Is there a complete gap above band 1 of a hexagonal lattice with space group P6/m?

An atom in the infinite continuum has H = −∇² + V with

V = −1.5 [cos x + cos y + cos(x − y)] cos z + 0.4 [cos(3x − y) + cos(2x − 3y) + cos(x + 2y)].

The coordinates are the phases bᵢ·r of the cell's reciprocal basis, so ∇² = ∂x² + ∂x∂y + ∂y² + 0.5∂z², with energies in units of ħ²b₁²/2m. Reciprocal vectors G = (h, j, l) have integer entries, and |G|² = h² + hj + j² + 0.5l². Bound Δ = min E₂(k) − max E₁(k), over the whole Brillouin zone of the primitive cell.

Bounds are rounded outwards (lower ones down, upper ones up), and squared distances are rounded up. Percentages and bounds on Δ come from the printed numbers, unless marked “before rounding” or “by slope”.

Term by term V ≥ −(1.5×3 + 0.4×3) = −5.7, and subdividing the cell proves V ≥ v = −3.63. Treated as separate oscillators (uncertified), the wells give no gap above band 1, to the digits shown.

well at (in units of π) | per primitive cell | V | curvatures κ | quanta √(2κ) | lowest level
(0.26, 0.05, 0) | 6 | −3.63 | 0.296, 1.85, 2.89 | 0.769, 1.92, 2.40 | −1.09
(2/3, 4/3, 1) | 2 | −2.85 | 1.13, 3.23, 3.23 | 1.50, 2.54, 2.54 | 0.44

Symmetry and time reversal leave 1/12 of the zone, a polyhedron with corners Γ = (0, 0, 0), A = (0, 0, 1/2), K′ = (2/3, −1/3, 0), K = (1/3, 1/3, 0), H′ = (2/3, −1/3, 1/2) and H = (1/3, 1/3, 1/2), where |k|² ≤ 11/24. Plane waves up to a cutoff give upper bounds. On the rest H(k) ≥ d(G) = (|G| − |k|max)² − 3.63. If every d exceeds −0.3, subtracting Σ V|G⟩⟨G|V/(d + 0.3) over them (Schur) gives a lower matrix, whose levels below −0.3 are lower bounds at every k. Where a coarse search puts the edges, the two matrices give:

G² up to | waves | least d | E₁ at H′ | E₂ at A
2 | 23 | (√3 − 0.677)² − 3.63 ≈ −2.5 | ≤ −0.969, no lower bound | ≤ −0.403, no lower bound
4.5 | 73 | (√5 − 0.677)² − 3.63 ≈ −1.2 | ≤ −1.398, no lower bound | ≤ −0.573, no lower bound
7.5 | 157 | (√8 − 0.677)² − 3.63 ≈ 1.0 | [−1.561, −1.499] | [−0.651, −0.624]
11.5 | 273 | (√12 − 0.677)² − 3.63 ≈ 4.1 | [−1.523, −1.510] | [−0.6365, −0.6286]
16 | 443 | (√16.5 − 0.677)² − 3.63 ≈ 7.8 | [−1.5167, −1.5152] | [−0.63183, −0.63135]

With 443 waves, the symmetry points and corners show that Δ ≤ −0.631 + 1.517 = 0.886:

k | levels for V = 0 | E₁ | E₂
Γ | 0, 1/2 (×2) | [−1.521, −1.519] | [−0.625, −0.623]
A | 1/8 (×2) | [−1.520, −1.519] | [−0.632, −0.631]
M = (1/2, 0, 0) | 1/4 (×2) | [−1.518, −1.515] | [−0.523, −0.521]
K′ | 1/3 (×3) | [−1.517, −1.515] | [−0.456, −0.454]
L = (1/2, 0, 1/2) | 3/8 (×4) | [−1.518, −1.515] | [−0.516, −0.514]
H′ | 11/24 (×6) | [−1.517, −1.515] | [−0.449, −0.447]

In between, use that H(k) − |k|² is affine in k. Cut the domain into eight cells and freeze the lowest state of each centre. Its energy is at least E₁ and convex in k, so the corners prove E₁ ≤ −1.362:

corners (worst 6 cells) | top Ritz value there
Γ, K′, K, H | −1.366, −1.362, −1.444, −1.382
(1/3, −1/6, 1/4), A, H′, H | −1.484, −1.419, −1.413, −1.372
(1/6, 1/6, 1/4), K′, (1/3, −1/6, 1/4), H | −1.481, −1.385, −1.481, −1.385
(1/6, 1/6, 1/4), A, (1/3, −1/6, 1/4), H | −1.504, −1.444, −1.463, −1.397
Γ, K′, (1/3, −1/6, 1/4), (1/6, 1/6, 1/4) | −1.445, −1.397, −1.504, −1.463
(1/3, −1/6, 1/4), (1/2, 0, 1/4), H′, H | −1.462, −1.502, −1.439, −1.398

For E₂, cut the domain afresh, and in each cell add to the lower matrix a large multiple of the projector on the centre's lowest state. That has rank one, so the least eigenvalue μ is still at most E₂. For any point c, μ − |k − c|² is concave in k, so its least value at the corners bounds the whole cell. With rounded entries this gives E₂ ≥ −0.662:

corners (worst 6 cells) | μ there | c | squared distance to c | least difference
Γ, A, (1/3, −1/6, 1/4), (1/6, 1/6, 1/4) | −0.625, −0.634, −0.577, −0.577 | (0, 0, 0.27) | 0.037, 0.027, 0.084, 0.084 | −0.662
Γ, K′, K, (1/6, 1/6, 1/4) | −0.625, −0.465, −0.462, −0.577 | (0.17, 0, 0) | 0.029, 0.193, 0.193, 0.059 | −0.658
(1/3, −1/6, 1/4), A, H′, H | −0.577, −0.632, −0.449, −0.449 | (0.15, 0, 0.5) | 0.063, 0.023, 0.206, 0.206 | −0.655
(1/6, 1/6, 1/4), A, (1/3, −1/6, 1/4), H | −0.577, −0.633, −0.577, −0.449 | (0.1, 0.05, 0.47) | 0.051, 0.018, 0.076, 0.202 | −0.653
Γ, K′, (1/3, −1/6, 1/4), (1/6, 1/6, 1/4) | −0.625, −0.464, −0.577, −0.577 | (0.17, −0.05, 0.03) | 0.024, 0.187, 0.046, 0.071 | −0.651
(1/6, 1/6, 1/4), K′, (1/3, −1/6, 1/4), H | −0.577, −0.461, −0.577, −0.449 | (0.32, 0, 0.23) | 0.026, 0.143, 0.026, 0.153 | −0.604

Conversely, E₁ ≥ −1.5167 at H and E₂ ≤ −0.63135 at A, so Δ ≤ 0.88535. The slack is the distance to that, as a share of its size. Now bisect the worst cell repeatedly, each half keeping its parent's bound if that is better. Here the corner values and distances aren't rounded. For comparison, the last column uses only that √(E + 3.63) has slope at most 1 in k, with at least as many cells.

cells | max E₁ ≤ | min E₂ ≥ | Δ ≥ | slack | time | Δ ≥, by slope
3 + 3 | −1.338 | −0.683 | 0.655 | 26% | 0.6 s | −1.730
8 + 8 | −1.362 | −0.661 | 0.701 | 21% | 1.8 s | −1.544
40 + 40 | −1.470 | −0.633 | 0.837 | 5.5% | 9.5 s | −0.432
200 + 40 | −1.495 | −0.633 | 0.862 | 2.6% | 15 s | 0.036
800 + 40 | −1.5079 | −0.6325 | 0.8754 | 1.1% | 41 s | 0.358

So 0.8754 ≤ Δ ≤ 0.88535, and the gap is complete. Before rounding, the cutoff's uncertainty in the two levels behind the upper bound makes up 19% of this interval. The cells that could still hold the edges are too spread out to locate them.

The same proof at other depths gives:

V scaled by | max E₁ | min E₂ | Δ
0.25 | [0.165, 0.173] | [0.056, 0.059] | [−0.117, −0.106]
0.5 | [−0.305, −0.290] | [−0.108, −0.106] | [0.182, 0.199]
0.75 | [−0.880, −0.860] | [−0.344, −0.342] | [0.516, 0.538]
1 | [−1.5167, −1.5079] | [−0.6325, −0.63135] | [0.8754, 0.88535]

The gap opens between 0.25 and 0.5 times this depth.